Free energy of the Blume–Capel model on the rutile net

The infinite rutile net has sites A to F in each cell (x,y,z). The bonds are A–B(1,0,0), A–C(0,−1,0), A–D, A–D(0,0,−1), A–E, A–E(0,0,−1), B–F, B–F(0,0,−1), C–F, C–F(0,0,−1), D–F(1,−1,0), E–F and their translates, where a bare letter means cell 0. Each site has a spin σ = +1, 0 or −1. The Boltzmann weight has a factor (3/5)^(σᵢσⱼ) for each bond and (1/2)^(σᵢ²) for each site. Z sums these weights on a box of N sites with free boundaries. Bound p = lim (ln Z)/N, which is −βf per site.

Bounds are rounded outwards (lower ones down, upper ones up), and the gaps between them come from the printed numbers.

Give the states +, 0, − independent probabilities (1/17, 6/17, 10/17) on A and F; (10/21, 3/7, 2/21) on B, C, D and E. By Gibbs–Bogoliubov, p is at least any state's entropy plus its mean log weight, here 0.90904 − (48/119) ln(3/5) + (71/119) ln(1/2), so p ≥ 0.7015.

Order the sites by z, then y, then x, then letter, and write the weight as a product of one factor W per site, which depends on that site and on a few earlier ones, its shield. Summing over the last site turns its W into a number R(shield), and so on backwards, so each site multiplies Z by between min R and max R. Moving a positive factor from some sites in one W to their translates in another leaves p unchanged, and can make R more even. Each site is numbered 0, and its shield 1, 2, … is the first k of its list, but always includes those before the semicolon, with which it interacts.
A: C(0,−1,0), E(0,0,−1), D(0,0,−1); F(1,−1,0), F(1,0,−1), F(0,−1,0), F(0,0,−1)
B: A(−1,0,0), F(0,0,−1); A, D(−1,0,0), E(−1,0,0), D(0,1,−1), E(0,1,−1)
C: F(0,0,−1); B, D(0,1,−1), E(0,1,−1), A, F(1,1,−1), D(−1,0,0)
D: A, F(1,−1,0); F(0,−1,0), C, B, F(1,0,−1), D(−1,0,0)
E: A; D, C, B, F(0,−1,0), D(−1,0,0), E(−1,0,0)
F: E, C, B; D(−1,0,0), E(−1,0,0), C(−1,0,0), D(−1,1,−1)
Shield states are listed up to reversing all spins.

With nothing moved, only the sites that interact with site 0 matter.
A: W = (3/5)^(σ₀σ₁ + σ₀σ₂ + σ₀σ₃) · (1/2)^(σ₀²), so R(+++) = 0.108 + 1 + 2.315 = 3.423, R(++0) = R(+0+) = R(0++) = 0.180 + 1 + 1.389 = 2.569, R(+0−) = R(+−0) = R(0+−) = R(000) = 2×0.500 + 1 = 2.000, and otherwise R = 2.133.
B: W = (3/5)^(σ₀σ₁ + σ₀σ₂) · (1/2)^(σ₀²), so R(++) = 9/50 + 1 + 25/18 = 578/225, R(+0) = R(0+) = 3/10 + 1 + 5/6 = 32/15, R(+−) = R(00) = 2×1/2 + 1 = 2.
C: W = (3/5)^(σ₀σ₁) · (1/2)^(σ₀²), so R(+) = 3/10 + 1 + 5/6 = 32/15, R(0) = 2×1/2 + 1 = 2.
D: W = (3/5)^(σ₀σ₁ + σ₀σ₂) · (1/2)^(σ₀²), so R(++) = 9/50 + 1 + 25/18 = 578/225, R(+0) = R(0+) = 3/10 + 1 + 5/6 = 32/15, R(+−) = R(00) = 2×1/2 + 1 = 2.
E: W = (3/5)^(σ₀σ₁) · (1/2)^(σ₀²), so R(+) = 3/10 + 1 + 5/6 = 32/15, R(0) = 2×1/2 + 1 = 2.
F: W = (3/5)^(σ₀σ₁ + σ₀σ₂ + σ₀σ₃) · (1/2)^(σ₀²), so R(+++) = 0.108 + 1 + 2.315 = 3.423, R(++0) = R(+0+) = R(0++) = 0.180 + 1 + 1.389 = 2.569, R(+0−) = R(+−0) = R(0+−) = R(000) = 2×0.500 + 1 = 2.000, and otherwise R = 2.133.
Hence, rounding outwards, 2.000 × 2 × 2 × 2 × 2 × 2.000 ≤ e^(6p) ≤ 3.423 × 578/225 × 32/15 × 578/225 × 32/15 × 3.423, and 0.693 ≤ p ≤ 0.978.

At k = 1, move factors from 1 of A to 0 of C; 3 of A to 0 of D; 2 of A to 0 of E and 1 of E to 0 of A.
A: W = (3/5)^(σ₀σ₁ + σ₀σ₂ + σ₀σ₃) · (1/2)^(σ₀²) · (9/10)^(−σ₀² + σ₁² + σ₂² + σ₃²), so R(+++) = 0.087 + 0.729 + 1.875 = 2.691, R(++0) = R(+0+) = R(0++) = 0.162 + 0.810 + 1.250 = 2.222, R(++−) = R(+−+) = R(+−−) = 0.243 + 0.729 + 0.675 = 1.647, R(+00) = R(0+0) = R(00+) = 0.300 + 0.900 + 0.833 = 2.033, R(+0−) = R(+−0) = R(0+−) = 2×0.450 + 0.810 = 1.710, R(000) = 2×0.5556 + 1 ≈ 2.111.
B: W = (3/5)^(σ₀σ₁ + σ₀σ₂) · (1/2)^(σ₀²), so R(++) = 9/50 + 1 + 25/18 = 578/225, R(+0) = R(0+) = 3/10 + 1 + 5/6 = 32/15, R(+−) = R(00) = 2×1/2 + 1 = 2.
C: W = (3/5)^(σ₀σ₁) · (1/2)^(σ₀²) · (10/9)^(σ₀²), so R(+) = 1/3 + 1 + 25/27 = 61/27, R(0) = 2×5/9 + 1 = 19/9.
D: W = (3/5)^(σ₀σ₁ + σ₀σ₂) · (1/2)^(σ₀²) · (10/9)^(σ₀²), so R(++) = 1/5 + 1 + 125/81 = 1111/405, R(+0) = R(0+) = 1/3 + 1 + 25/27 = 61/27, R(+−) = R(00) = 2×5/9 + 1 = 19/9.
E: W = (3/5)^(σ₀σ₁) · (1/2)^(σ₀²) · (10/9)^(σ₀² − σ₁²), so R(+) = 3/10 + 9/10 + 5/6 = 61/30, R(0) = 2×5/9 + 1 = 19/9.
F: W = (3/5)^(σ₀σ₁ + σ₀σ₂ + σ₀σ₃) · (1/2)^(σ₀²), so R(+++) = 0.108 + 1 + 2.315 = 3.423, R(++0) = R(+0+) = R(0++) = 0.180 + 1 + 1.389 = 2.569, R(+0−) = R(+−0) = R(0+−) = R(000) = 2×0.500 + 1 = 2.000, and otherwise R = 2.133.
Hence, rounding outwards, 1.647 × 2 × 19/9 × 19/9 × 61/30 × 2.000 ≤ e^(6p) ≤ 2.692 × 578/225 × 61/27 × 1111/405 × 19/9 × 3.423, and 0.681 ≤ p ≤ 0.956.

Next, arbitrary moved factors are optimized for each side separately, the lower one by a local search. The upper bound is then the Markov entropy decomposition, which replaces the entropy per site by that of a site given its shield. Gaps are relative to Δ = p − 0.6365, the gain over uniformly random states, which is 0.135 at the midpoint of the best bounds.
k | shield states | p ≥ | p ≤ | gap/Δ | time
1 | 42 | 0.716 | 0.867 | 112% | 0.2 s
2 | 48 | 0.720 | 0.831 | 82% | 0.2 s
3 | 84 | 0.725 | 0.827 | 76% | 0.4 s
4 | 246 | 0.744 | 0.802 | 43% | 0.7 s
5 | 732 | 0.754 | 0.789 | 26% | 2 s
6 | 2,190 | 0.757 | 0.786 | 21% | 6 s
7 | 6,564 | 0.759 | 0.783 | 18% | 41 s

The Bethe approximation, 0.7667, is not excluded by the bounds. At k = 4, the upper bound is 0.978 with nothing moved, 0.867 with one-site factors, 0.804 with pairs and 0.802 with triples, as with all factors.

The local distribution that attains the k = 7 upper bound has, uncertified, ⟨σᵢσⱼ⟩ = −0.236 and ⟨σᵢ²⟩ = 0.601, against −0.202 and 0.597 in the product state. With the weight (1/2)^(σᵢ²) changed to w^(σᵢ²), the bounds on p are these.
w | product state ≥ | k = 4 ≥ | k = 4 ≤
1/5 | 0.336 | 0.353 | 0.369
1/3 | 0.510 | 0.543 | 0.578
2/5 | 0.587 | 0.626 | 0.672
1/2 | 0.701 | 0.744 | 0.802
3/5 | 0.819 | 0.854 | 0.919
2/3 | 0.894 | 0.926 | 0.991
4/5 | 1.033 | 1.059 | 1.123